A sum of squares for a cluster–Ising model on the complete bipartite graph of 3 + 3 sites

Each site has a spin ½ with Pauli matrices X, Y, Z, and a string is a product of these. Enclose the lowest eigenvalue E₀ of
  (a) H = −X₁Z₄Z₅Z₆ − X₂Z₄Z₅Z₆ − X₃Z₄Z₅Z₆ − Z₁Z₂Z₃X₄ − Z₁Z₂Z₃X₅ − Z₁Z₂Z₃X₆ − 3X₁X₄ − 3X₁X₅ − 3X₁X₆ − 3X₂X₄ − 3X₂X₅ − 3X₂X₆ − 3X₃X₄ − 3X₃X₅ − 3X₃X₆
  (b) H = −3X₁Z₄Z₅Z₆ − 3X₂Z₄Z₅Z₆ − X₃Z₄Z₅Z₆ − 2Z₁Z₂Z₃X₄ − 2Z₁Z₂Z₃X₅ − 2Z₁Z₂Z₃X₆ + X₁X₄ + X₁X₅ + X₁X₆ + X₂X₄ + X₂X₅ + X₂X₆ + X₃X₄ + X₃X₅ + X₃X₆
  (c) H = −2X₁Z₄Z₅Z₆ − 2X₂Z₄Z₅Z₆ − 2X₃Z₄Z₅Z₆ − 2Z₁Z₂Z₃X₄ − 2Z₁Z₂Z₃X₅ − 2Z₁Z₂Z₃X₆ + Y₁Y₄ + Y₁Y₅ + Y₁Y₆ + Y₂Y₄ + Y₂Y₅ + Y₂Y₆ + Y₃Y₄ + Y₃Y₅ + Y₃Y₆

Bounds are rounded outwards (lower ones down, upper ones up). Percentages come from the rounded numbers as printed.

(a) Giving each term its own lowest eigenvalue, E₀ ≥ −33. The aim is to write the energy as a constant plus squares A†A, whose means cannot be negative. H is unchanged by the site permutations (1 4 2 5 3 6) and (1 2). Average the ground state over the group that these generate, and write ≃ between operators that then have equal means. Then H ≃ −6Z₁Z₂Z₃X₄ − 27X₁X₄. In A†A, two strings with real coefficients leave a cross term only if they commute, and a relative factor i reverses that. Take
  A₁ = 9X₃Z₄Z₅Z₆ − 2X₂X₆ − 9iZ₄Z₅Y₆
    A₁†A₁ = 166 − 162X₃X₆ − 36X₂Z₄Z₅Z₆ ≃ 166 − 162X₁X₄ − 36Z₁Z₂Z₃X₄
Let W = A₁†A₁, and compare it with the energy term by term:
operator | coefficient in W | in 6H
Z₁Z₂Z₃X₄ | −36 | −36
X₁X₄ | −162 | −162
1 | 166 | 0
So 6H ≃ W − 166. As ⟨W⟩ ≥ 0, E₀ ≥ −83/3 ≥ −27.6667.

For an upper bound, start from the state with Z₁Z₂Z₃X₄ = Z₁Z₂Z₃X₅ = Z₁Z₂Z₃X₆ = X₁Z₄Z₅Z₆ = X₂Z₄Z₅Z₆ = X₃Z₄Z₅Z₆ = 1. With c = cos θ and s = sin θ, U = exp(iθG/2) has U†PU = cP + i·sPG if P anticommutes with G. Apply U in turn for
  G = Z₄Y₅Z₆, c₁ = 3/5, s₁ = −4/5
  G = Z₁Y₂Z₃, c₂ = 12/13, s₂ = −5/13
Only products of the fixed strings have nonzero means in the starting state, so ⟨X₁Z₄Z₅Z₆⟩ = ⟨X₂Z₄Z₅Z₆⟩ = ⟨X₃Z₄Z₅Z₆⟩ = ⟨Z₁Z₂Z₃X₄⟩ = ⟨Z₁Z₂Z₃X₅⟩ = ⟨Z₁Z₂Z₃X₆⟩ = c₁c₂ − s₁s₂ = 16/65, ⟨X₁X₄⟩ = ⟨X₁X₅⟩ = ⟨X₁X₆⟩ = ⟨X₂X₄⟩ = ⟨X₂X₅⟩ = ⟨X₂X₆⟩ = ⟨X₃X₄⟩ = ⟨X₃X₅⟩ = ⟨X₃X₆⟩ = −s₁c₂ − c₁s₂ = 63/65. This gives ⟨H⟩ = −16/65 − 16/65 − 16/65 − 16/65 − 16/65 − 16/65 − 3·(63/65) − 3·(63/65) − 3·(63/65) − 3·(63/65) − 3·(63/65) − 3·(63/65) − 3·(63/65) − 3·(63/65) − 3·(63/65) = −1797/65 ≤ −27.6461.

Hence −27.6667 ≤ E₀ ≤ −27.6461, a gap of 0.075% of the trial energy's depth below the spectrum's mean (at 0). Numerically (uncertified) E₀ ≈ −27.6586, so the upper bound has 61% of the slack.

(b) Term by term, E₀ ≥ −22. H is unchanged by the site permutations (4 5 6), (1 2) and (4 5). Average the ground state over the group that these generate, and write ≃ between operators that then have equal means. Then H ≃ −6X₁Z₄Z₅Z₆ − X₃Z₄Z₅Z₆ − 6Z₁Z₂Z₃X₄ + 6X₁X₄ + 3X₃X₄. Take
  A₁ = 5 − 2X₂Z₄Z₅Z₆ − 2Z₁Z₂Z₃X₅ + 2X₂X₅ + X₃X₆
    A₁² = 38 − 20X₂Z₄Z₅Z₆ − 20Z₁Z₂Z₃X₅ + 20X₂X₅ + 10X₃X₆ + 8Z₁Y₂Z₃Z₄Y₅Z₆ + 4X₂X₃X₅X₆ ≃ 38 − 20X₁Z₄Z₅Z₆ − 20Z₁Z₂Z₃X₄ + 20X₁X₄ + 10X₃X₄ + 8Y₁Z₂Z₃Y₄Z₅Z₆ + 4X₁X₃X₄X₅
Let W = 3A₁²:
operator | in W | in 10H
X₁Z₄Z₅Z₆ | 3·(−20) = −60 | −60
X₃Z₄Z₅Z₆ | 0 | −10
Z₁Z₂Z₃X₄ | 3·(−20) = −60 | −60
X₁X₄ | 3·20 = 60 | 60
X₃X₄ | 3·10 = 30 | 30
Y₁Z₂Z₃Y₄Z₅Z₆ | 3·8 = 24 | 0
X₁X₃X₄X₅ | 3·4 = 12 | 0
1 | 3·38 = 114 | 0
So 10H ≃ W − 114 − 10X₃Z₄Z₅Z₆ − 24Y₁Z₂Z₃Y₄Z₅Z₆ − 12X₁X₃X₄X₅. As ⟨W⟩ ≥ 0 and no string's mean exceeds 1 in size, E₀ ≥ (−114 − 10 − 24 − 12)/10 = −16.

For an upper bound, start from the state with Z₁Z₂Z₃X₄ = Z₁Z₂Z₃X₅ = Z₁Z₂Z₃X₆ = X₁Z₄Z₅Z₆ = X₂Z₄Z₅Z₆ = X₃Z₄Z₅Z₆ = 1. Apply U for
  G = Z₄Y₅Z₆, c₁ = 4/5, s₁ = 3/5
Then ⟨X₁Z₄Z₅Z₆⟩ = ⟨X₂Z₄Z₅Z₆⟩ = ⟨X₃Z₄Z₅Z₆⟩ = ⟨Z₁Z₂Z₃X₄⟩ = ⟨Z₁Z₂Z₃X₅⟩ = ⟨Z₁Z₂Z₃X₆⟩ = c₁ = 4/5, ⟨X₁X₄⟩ = ⟨X₁X₅⟩ = ⟨X₁X₆⟩ = ⟨X₂X₄⟩ = ⟨X₂X₅⟩ = ⟨X₂X₆⟩ = ⟨X₃X₄⟩ = ⟨X₃X₅⟩ = ⟨X₃X₆⟩ = −s₁ = −3/5. This gives ⟨H⟩ = −3·(4/5) − 3·(4/5) − 4/5 − 2·(4/5) − 2·(4/5) − 2·(4/5) − 3/5 − 3/5 − 3/5 − 3/5 − 3/5 − 3/5 − 3/5 − 3/5 − 3/5 = −79/5 = −15.8.

Hence −16 ≤ E₀ ≤ −15.8, a gap of 1.3% of the trial energy's depth below the spectrum's mean (at 0). Numerically E₀ ≈ −15.8114, so the lower bound has 94% of the slack.

(c) Term by term, E₀ ≥ −21. H is unchanged by the site permutations (1 4 2 5 3 6) and (1 2). Average the ground state over the group that these generate, and write ≃ between operators that then have equal means. Then H ≃ −12Z₁Z₂Z₃X₄ + 9Y₁Y₄. Take
  A₁ = 8 − 6X₁Z₄Z₅Z₆ + 2Y₃Y₄ + 2Y₃Y₅ + Y₃Y₆ − Y₁Y₃
    A₁² = 110 − 96X₁Z₄Z₅Z₆ + 32Y₃Y₄ + 32Y₃Y₅ + 16Y₃Y₆ − 16Y₁Y₃ + 8Y₄Y₅ + 4Y₄Y₆ − 4Y₁Y₄ + 4Y₅Y₆ − 4Y₁Y₅ − 2Y₁Y₆ ≃ 110 − 96Z₁Z₂Z₃X₄ + 70Y₁Y₄
Let W = A₁²:
operator | in W | in 8H
Z₁Z₂Z₃X₄ | −96 | −96
Y₁Y₄ | 70 | 72
1 | 110 | 0
So 8H ≃ W − 110 + 2Y₁Y₄. Thus E₀ ≥ (−110 − 2)/8 = −14.

For an upper bound, take the state with Z₁Z₂Z₃X₄ = Z₁Z₂Z₃X₅ = Z₁Z₂Z₃X₆ = X₁Z₄Z₅Z₆ = X₂Z₄Z₅Z₆ = X₃Z₄Z₅Z₆ = 1. Only products of the fixed strings have nonzero means, so ⟨Y₁Y₄⟩ = ⟨Y₁Y₅⟩ = ⟨Y₁Y₆⟩ = ⟨Y₂Y₄⟩ = ⟨Y₂Y₅⟩ = ⟨Y₂Y₆⟩ = ⟨Y₃Y₄⟩ = ⟨Y₃Y₅⟩ = ⟨Y₃Y₆⟩ = 0. This gives ⟨H⟩ = −2 − 2 − 2 − 2 − 2 − 2 = −12.

Hence −14 ≤ E₀ ≤ −12, a gap of 17% of the trial energy's depth below the spectrum's mean (at 0). Numerically E₀ ≈ −12.4891, so the lower bound has 76% of the slack.